Stability against breakup of charges (+2, +2, −1, −1, −1) of masses (3, 3, 3, 1, 1) in a plane

Five point charges move in a continuous plane, with H = Σ pᵢ²/2mᵢ + Σᵢ<ⱼ qᵢqⱼ/rᵢⱼ and ħ = 1. Particles 1 to 5 have charges +2, +2, −1, −1, −1 and masses 3, 3, 3, 1, 1. E is the bottom of the spectrum, at zero total momentum, with identical particles symmetric in space. Labels such as 13 name groups of particles. Is there a bound state, and by how much?

All bounds are rounded outwards (lower ones down, upper ones up), with T and the required −V rounded up. Percentages come from the printed numbers and, except the first trial function's, are rounded down.

By the HVZ theorem the continuum starts at the lowest breakup into two fragments. A trial energy proves binding only against lower bounds on those. A fragment with no attraction counts as 0, and a pair with attraction −g/r and ν = 1/mᵢ + 1/mⱼ has −2g²/ν. Triples are bounded below by a verified local energy (Barta) or by their pairs, and quadruples by a splitting into triples. Upper bounds come from Gaussians or from their own breakups. Rounded outwards:
13, 23: g = 2, ν = 2/3, energy −12
14, 15, 24, 25: g = 2, ν = 4/3, energy −6
123: [−12.0316, −12.0000], not shown to be below its pair 13
124, 125: [−6.0159, −6.0000], not shown to be below its pair 14
134, 135, 234, 235: [−14.2012, −14.1375], at least 17% below its pair 13
145, 245: [−8.9317, −8.9021], at least 48% below its pair 14
1234, 1235: [−20.0091, −18.0000]
1245: [−13.4192, −12.0000]
1345, 2345: [−14.9110, −14.4468]

The breakups, up to symmetry, are:
fragments | their charges | energy
145 + 23 | 0, +1 | [−20.9317, −20.9021]
134 + 25 | 0, +1 | [−20.2012, −20.1375]
1234 + 5 | +2, −1 | [−20.0091, −18.0000]
1345 + 2 | −1, +2 | [−14.9110, −14.4468]
123 + 45 | +3, −2 | [−12.0316, −12.0000]
1245 + 3 | +2, −1 | [−13.4192, −12.0000]
124 + 35 | +3, −2 | [−6.0159, −6.0000]
345 + 12 | −3, +4 | 0
The lowest is 145 + 23.

A first trial function is exp(−Σ aᵢⱼrᵢⱼ²), with a₁₃ = a₂₃ = 3.3, a₁₄ = a₁₅ = a₂₄ = a₂₅ = 1.4 and the rest zero. Its kinetic energy is Σaν ≈ (2 × 3.3 × 2/3 + 4 × 1.4 × 4/3) ≈ 11.87. Each ⟨1/r⟩ is √(2π/Ω), where Ω is the pair's resistance in a network of conductances aᵢⱼ: Ω₁₂ = 0.3279, Ω₁₃ = Ω₂₃ = 0.2335, Ω₁₄ = Ω₁₅ = Ω₂₄ = Ω₂₅ = 0.4391, Ω₃₄ = Ω₃₅ = 0.5087, Ω₄₅ = 0.7143. The potential energy is 4 × 4.377 − 4 × 5.187 − 8 × 3.783 + 2 × 3.514 + 2.966 ≈ −23.51. The total, about −11.64, is 44% short of −20.9317.

Sums of such Gaussians, symmetrized and with every aᵢⱼ locally optimized as a random search adds terms, under a growing cap on their widths, give in ball arithmetic the upper bounds U. Margins are relative, and rounded down.
Gaussians | U | margin below −20.9317 | below −20.9021 (no proof) | seconds
1 | −16.80 | −19.8% | −19.7% | 0.05
4 | −21.29 | 1.71% | 1.85% | 0.2
12 | −22.66 | 8.25% | 8.41% | 0.8
35 | −23.0543 | 10.1% | 10.2% | 2.4
100 | −23.1304 | 10.5% | 10.6% | 7.6
300 | −23.1417 | 10.5% | 10.7% | 40

U first passes −20.9317 with four Gaussians. The system is bound, by at least 2.21. A separate splitting of H into triples gives E ≥ −30.145, so the binding energy is at most 9.25.

In the last trial state (⟨1/r⟩ is rounded so as to raise the energy, and ⟨r⟩ is uncertified):
pairs | qᵢqⱼ | ⟨1/r⟩ | ⟨r⟩ | ⟨r⟩ of the pair alone
12 | +4 | 2.9836 | 0.456 | –
13, 23 | −2 | 7.7513 | 0.303 | 0.167
14, 15, 24, 25 | −2 | 4.7041 | 0.415 | 0.333
34, 35 | +1 | 3.6749 | 0.454 | –
45 | +1 | 3.0706 | 0.528 | –
Its potential energy is thus V ≤ −46.283, and its kinetic energy is found to be T ≤ 13.007/m₁ + 13.007/m₂ + 16.661/m₃ + 4.4586/m₄ + 4.4586/m₅. For other masses the same state, best dilated, gives E ≤ −V²/(4T). That proves binding if it's below each breakup whose fragments don't have opposite charges, since a 1/r tail binds any that do. For a fragment of three or more, lighter particles keep the lower bound, and ones f times as heavy at worst multiply it by f. For example:
change | T | E ≤ | those breakups ≥ | verdict
m₁ × 0.8 | 24.227 | −22.104 | −20.932 (145 + 23) | bound
m₁ × 1.25 | 22.276 | −24.040 | −23.752 (134 + 25) | bound
m₃ × 0.8 | 24.531 | −21.830 | −20.202 (134 + 25) | bound
m₃ × 1.25 | 22.032 | −24.306 | −23.752 (134 + 25) | bound
m₄ × 0.8 | 24.257 | −22.077 | −20.932 (13 + 245) | bound
m₄ × 1.25 | 22.251 | −24.067 | −23.752 (134 + 25) | bound
m₁ and m₂ × 0.8 | 25.311 | −21.157 | −19.849 (134 + 25) | bound
m₁ and m₂ × 1.25 | 21.408 | −25.015 | −24.498 (13 + 245) | bound
m₄ and m₅ × 0.8 | 25.372 | −21.107 | −20.932 (13 + 245) | bound
m₄ and m₅ × 1.25 | 21.359 | −25.072 | −24.811 (134 + 25) | bound
At the original masses it's enough that −V ≥ 44.020 > √(4 × 23.143 × 20.9317). The repulsions add up to at most 22.36 and can only raise thresholds, so they could all be 10% stronger.